Is there a gap in a qutrit chain with the moves 010 ↔ 100 and 121 ↔ 211?

Each site of an infinite chain has the states |0⟩, |1⟩, |2⟩, and H = Σhᵢ, where hᵢ acts on 3 consecutive sites as P₁ + P₂ + 2P₃, with orthogonal projectors on
P₁: |010⟩ − 2|100⟩
P₂: |121⟩ + |211⟩
P₃: |212⟩
Bound Δ, the infimum of the positive spectrum over all finite defects and domain walls between zero-energy states.

Lower bounds on the levels εₘ are rounded down.

The moves conserve the counts N(1) and N(2). Up to period 3, the repeating patterns on which no term acts are 0, 1, 2, 02, 002, 011, 012, 021 and 022.

On 4 sites, h₁+h₂ splits the strings on which it acts into connected classes:
0010 0100 1000: [[1,−2,0], [−2,5,−2], [0,−2,4]]/5, eigenvalues 0, 3/5, 7/5
0101 1001 (and 5 more with this spectrum): [[1,−2], [−2,4]]/5, eigenvalues 0, 1
0212 (and 3 more with this spectrum): 2
1121 1211 2111: [[1,1,0], [1,2,1], [0,1,1]]/2, eigenvalues 0, 1/2, 3/2
1212 2112 (and 1 more with this spectrum): [[5,1], [1,1]]/2, characteristic polynomial x² − 3x + 1, eigenvalues (3 − √5)/2, (3 + √5)/2

On 5 sites, h₁+h₂+h₃ has these lowest classes:
01010 01100 10010 10100 11000: [[2,−2,−2,0,0], [−2,4,0,0,0], [−2,0,5,−2,0], [0,0,−2,5,−2], [0,0,0,−2,4]]/5, characteristic polynomial x(625x⁴ − 2500x³ + 3525x² − 2050x + 404), eigenvalues 0, 0.416, 0.863, 1.14, 1.58
01212 02112 (and 5 more with this spectrum): [[5,1], [1,1]]/2, characteristic polynomial x² − 3x + 1, eigenvalues (3 − √5)/2, (3 + √5)/2
11121 11211 12111 21111: [[1,1,0,0], [1,2,1,0], [0,1,2,1], [0,0,1,1]]/2, characteristic polynomial x(x − 1)(2x² − 4x + 1), eigenvalues 0, (2 − √2)/2, 1, (2 + √2)/2
11212 12112 21112: [[5,1,0], [1,2,1], [0,1,1]]/2, characteristic polynomial 4x³ − 16x² + 15x − 2, eigenvalues 0.159, 1.18, 2.66
12010 12100 21010 21100: [[2,−4,0,0], [−4,13,0,5], [0,0,2,−4], [0,5,−4,13]]/10, characteristic polynomial x(x − 1)(5x² − 10x + 1), eigenvalues 0, (5 − 2√5)/5, 1, (5 + 2√5)/5
12121 12211 21121 21211 22111: [[6,1,1,0,0], [1,1,0,0,0], [1,0,2,1,0], [0,0,1,6,1], [0,0,0,1,1]]/2, characteristic polynomial (4x² − 14x + 5)(4x³ − 18x² + 17x − 4), eigenvalues 0.365, (7 − √29)/4, 0.829, (7 + √29)/4, …

Lower bounds. Let εₘ be the least nonzero level of m consecutive terms with open ends. Terms more than 2 apart commute, so their products are ≥ 0, and ‖h‖ ≤ 2. Squaring the block and adding its translates, as Knabe did, then gives Δ ≥ (mεₘ − 2² × 2)/(m − 2), which no length below makes positive. A semidefinite program also looks for a γ for which H² − γH splits into positive m-term pieces and positive distant products, so Δ ≥ γ.
m | largest matrix | εₘ ≥ | in the class of | unknowns in the program | γ | seconds
3 | 5 | 0.1055 | 12010 | 22 | fails (≈ −0.30) | 0.04
4 | 9 | 0.0116 | 120010 | 119 | fails (≈ −0.11) | 0.1
5 | 14 | 0.00239 | 1200010 | – | not run | 0.08
6 | 28 | 0.000147 | 21200010 | – | not run | 0.2

Upper bounds. H maps a finite defect in such patterns only to other shapes and positions of it, and any positive level among these is at least Δ (z is the Bloch phase per step, tried at ±1). A search of hundreds of defects for low levels gave these examples:
- …111 00 111… and …111 010 111… form a closed class, which stays in place. On it 5H = [[4,−2], [−2,1]]. Here there is 1 zero mode, and the next level is 1.
- …000 1 000… only hops, in steps of 1. On it 5H = 5 − 2z − 2z⁻¹. At z = 1 this is 1/5.
- …111 2 111… only hops, in steps of 1. On it 2H = 2 + z + z⁻¹. Its rank is 0 at z = −1 but 1 at z = 1. So a band rises continuously from zero, as about 0.50 times the squared change in wave number.

Hence Δ = 0, and no block of any length could give a positive bound.